An acceptor in a cubic valence band without spin–orbit coupling

The Luttinger parameters are γ₁ = 1, γ₂ = 0.3 and γ₃ = 0.2. With spin-1 matrices J, in effective atomic units, H = 1.1p² − 0.9Σ_a p_a²J_a² − 0.6Σ_(a<b) p_ap_b(J_aJ_b + J_bJ_a) − 1/r. Enclose E, the lowest level with F_z = L_z + J_z ≡ 0 mod 4 and odd parity, in the 3D continuum.

Bounds, including intermediate ones, are rounded outwards (lower ones down, upper ones up); even an exact value may get a small safety margin. Gaps and percentages come from the printed numbers.

The bands' inverse masses are 0.4 and 2.2 along [001], and 0.6 and 1.8 along [111]. The kinetic energy is ½p·Gp for a 9×9 matrix G, whose symmetric choice has eigenvalues −0.2 (×3), 1 (×3), 1.6 (×2) and 3.4. The momenta commute, so 0.6iε_abc J_c can be added to G_ab for free, which makes them 0.4 (×6), 1 (×2) and 4.6.

The kinetic energy is at least 0.1995p², and the sector's lowest Coulomb level has n = 2, so E ≥ −1/(2·0.399·2²) ≥ −0.3133. From above, the trial function r e^(−λr) with nℓ, m, spin = 2p, 1, −1 has ⟨H⟩ = 0.56λ² − 0.5λ, and λ = 0.45 gives E ≤ −0.1116.

To prove E ≥ ε, show that H − ε has no negative eigenvalue. For a share t of the kinetic energy, write H − ε = [t(p² + λ²)/2 − 1/r] + W. The bracket is diagonal in the Sturmians, which are Coulomb functions with the common exponent λ and ⟨1/r⟩ = 1. Its entries are tλn − 1, with n = radial nodes + ℓ + 1, so only the first few are negative. W is a sum of squares ‖Xψ‖². Projecting each Xψ on a few Sturmians can only lower it, and leaves a finite matrix (Bazley–Fox).

Now every square is projected on n ≤ N + 1 and ℓ ≤ max ℓ + 1. The upper bound is Rayleigh–Ritz's on n ≤ N, with its own λ, and both are checked in interval arithmetic.
N | max ℓ | functions | λ | t | lower | upper | gap/binding | seconds, given λ
2 | 1 | 3 | 1.2 | 0.36 | −0.264 | −0.240 | 0.096 | 0.1
3 | 2 | 6 | 1.1 | 0.39 | −0.2598 | −0.240 | 0.079 | 0.1
4 | 3 | 14 | 1.5 | 0.22 | −0.2531 | −0.2472 | 0.024 | 0.2
6 | 5 | 39 | 1.5 | 0.22 | −0.25111 | −0.25036 | 0.0030 | 0.2
8 | 6 | 73 | 1.5 | 0.22 | −0.25091 | −0.25062 | 0.0012 | 0.2
11 | 7 | 168 | 2 | 0.12 | −0.250771 | −0.250717 | 2.2e-4 | 0.3
15 | 8 | 280 | 2 | 0.12 | −0.250759 | −0.250723 | 1.4e-4 | 0.5
21 | 9 | 628 | 2.5 | 0.08 | −0.2507478 | −0.2507462 | 6.4e-6 | 2
The binding energy obeys 0.2507462 ≤ −E ≤ 0.2507478, and relative gaps use its lower end. The earlier lower bound falls short of the best upper one by 25% (G's least eigenvalue).

At N = 15 and ε = −0.250759, W = ½p·(G − 0.12)p + 0.010759.

Keeping only the lowest angular momenta, at N = 15 and the same λ, with t searched afresh:
max ℓ | its weight in ψ at N = 21 (uncertified) | lower | upper
1 | 0.9763 | −0.268 | −0.240
3 | 0.0194 | −0.2525 | −0.2474
5 | 0.0042 | −0.250844 | −0.250650

The best Ritz function's moments (uncertified), with the first trial's in brackets, are ⟨1/r⟩ ≈ 0.501 (0.225), ⟨r⟩ ≈ 2.51 (5.56), ⟨p²⟩ ≈ 1.04 (0.203) and ⟨J_z²⟩ ≈ 1.00 (1.00).

Other levels, bounded the same way:
sector | level | lower | upper | level − E ≥ | ≤
F_z ≡ 1 mod 4, even | 1 | −0.72836 | −0.72803 | −0.47762 | −0.47728
F_z ≡ 0 mod 4, even | 1 | −0.72836 | −0.72803 | −0.47762 | −0.47728
F_z ≡ 1 mod 4, odd | 1 | −0.25075 | −0.25074 | −0.00001 | 0.00001

Varying a factor on γ₂ and γ₃:
factor | binding at least | at most
0.3 | 0.14630 | 0.14631
0.6 | 0.17720 | 0.17722
0.9 | 0.22665 | 0.22667
1 | 0.25074 | 0.25075